Ground-state energy in 8 dimensions of matter with the Yukawa repulsion exp(−10r)/r

Identical classical particles lie in 8 dimensions at mean density 1, with the pair energy v(r) = exp(−10r)/r. Bound e₀, the infimum of the energy per particle e over all periodic configurations, with any cell and any number of particles in it.

Bounds are rounded outwards (lower ones down, upper ones up). Gaps come from the printed bounds.

The potential is a mixture of Gaussians, v = ∫ exp(−τr²) dμ with dμ = exp(−25/τ) dτ/√(πτ). Each is positive and has a positive transform, so it contributes at least the larger of 0 and [(π/τ)⁴ − 1]/2. So split v at τ = π into the narrow part s and the wide part w, with ŵ(k) = ∫₀^π (π/τ)⁴ exp(−π²k²/τ) dμ. Poisson summation gives
e = b + ½ Σ n s(r) + ½ Σ m ŵ(k),
where n is the mean number of partners at distance r, m ≥ 0 is the Bragg intensity at |k| > 0 (1 for each reciprocal vector of a lattice), and transforms use exp(−2πik·x). Both sums are nonnegative, as in Onsager's argument, so e₀ ≥ b = [ŵ(0) − w(0)]/2 ≈ (0.000060549 − 0.000037538)/2, which rounds down to 0.000011505.

Crystals, with both sums taken over all shells and their tails bounded:
crystal | first two r (n) | ½ Σ n s | first two k (m) | ½ Σ m ŵ | e, at most
E₈ | 1.414 (240), 2 (2160) | 0.00004420 | 1.414 (240), 2 (2160) | 0.00000665 | 0.00006236
D₈ | 1.297 (112), 1.834 (1136) | 0.00008276 | 1.091 (16), 1.542 (368) | 0.00000996 | 0.00010423
A₈ | 1.233 (72), 1.743 (756) | 0.00011260 | 1.082 (18), 1.431 (72) | 0.00001133 | 0.00013544
D₈* | 1.091 (16), 1.542 (368) | 0.00013874 | 1.297 (112), 1.834 (1136) | 0.00000941 | 0.00015966
A₈* | 1.082 (18), 1.431 (72) | 0.00017012 | 1.233 (72), 1.743 (756) | 0.00001083 | 0.00019246
ℤ⁸ | 1 (16), 1.414 (112) | 0.000367604 | 1 (16), 1.414 (112) | 0.000017232 | 0.00039635
Carried to more digits, the first has e ≤ 0.00006235524.

The sums can't both be small. For any radial Schwartz function g, Σ n g(r) − Σ m ĝ(k) = ĝ(0) − g(0), so g ≤ s and ĝ ≥ −ŵ give Cohn and Kumar's bound e₀ ≥ b + [ĝ(0) − g(0)]/2. One shell, the same in r and k, satisfies this identity for every cubic in x = πr² times e⁻ˣ if x² − 9x + 15 = 0 and n = m = eˣ/((1/2)x − 1). The larger root is x = 6.791, so r = 1.4703 and n = 371.5. A cubic can thus gain at most (371.5/2)(1.871×10⁻⁷ + 3.165×10⁻⁸), which rounds up to 4.07×10⁻⁵. With x = πr² and y = πk², the transform takes x, x², x³ times e⁻ˣ to 4 − y, 20 − 10y + y², 120 − 90y + 18y² − y³ times e⁻ʸ. So
g = (6.42×10⁻⁵ + (1.13×10⁻⁵)x + (1.11×10⁻⁵)x² − (1.56×10⁻⁶)x³) e⁻ˣ has
ĝ = (0.0001442 + (1.81×10⁻⁵)y − (1.698×10⁻⁵)y² + (1.56×10⁻⁶)y³) e⁻ʸ.
Interval arithmetic proves both inequalities for this pair, which gains 4×10⁻⁵: e₀ ≥ 0.000051.

Optimized polynomials, verified in the same way. Gaps are relative to the upper bound. The shells (uncertified) are the first with a weight over 0.001 in the relaxed optimum, the cheapest n, m ≥ 0 that obey Poisson's formula to that degree. No configuration need have them.
degree | r (n) | k (m) | lower bound | gap | seconds
3 | 1.47 (372) | 1.47 (372) | 0.0000521 | 16% | 0.07
7 | 1.425 (262), 2.075 (3546) | 1.425 (262), 2.075 (3546) | 0.00006038 | 3.2% | 0.1
11 | 1.417 (245), 2.02 (2488) | 1.417 (245), 2.02 (2488) | 0.000061887 | 0.75% | 0.2
19 | 1.414 (240), 2.002 (2187) | 1.414 (240), 2.002 (2187) | 0.0000623200 | 0.057% | 0.2
31 | 1.414 (240), 2 (2161) | 1.414 (240), 2 (2161) | 0.00006235386 | 0.0022% | 0.4
So 0.00006235386 ≤ e₀ ≤ 0.00006235524. Cohn, Kumar, Miller, Radchenko and Viazovska proved the E₈ lattice optimal for every Gaussian, so it is the true ground state here.

On the E₈ crystal, the slack n (s − g)/2 or m (ŵ + ĝ)/2 of the last g is shared as under 0.1% at r = 1.414, under 0.1% at r = 2, 0.2% at r = 2.449, under 0.1% at k = 1.414, 0.1% at k = 2, 0.2% at k = 2.449 and 99.5% farther out.

With the g of degree 31, Σ n (s − g) is at most twice the gap of 1.38×10⁻⁹ in any configuration at least as good as the best crystal here. For r ≤ 1.15, s − g ≥ 4×10⁻⁶, so a particle averages at most 0.00069 partners there, where an ideal gas has 12. For r ≤ 1.25, s − g ≥ 6.9×10⁻⁷, so a particle averages at most 0.0040 partners there, where an ideal gas has 24. For 1.55 ≤ r ≤ 1.75, s − g ≥ 1.3×10⁻⁸, so a particle averages at most 0.22 partners there, where an ideal gas has 222.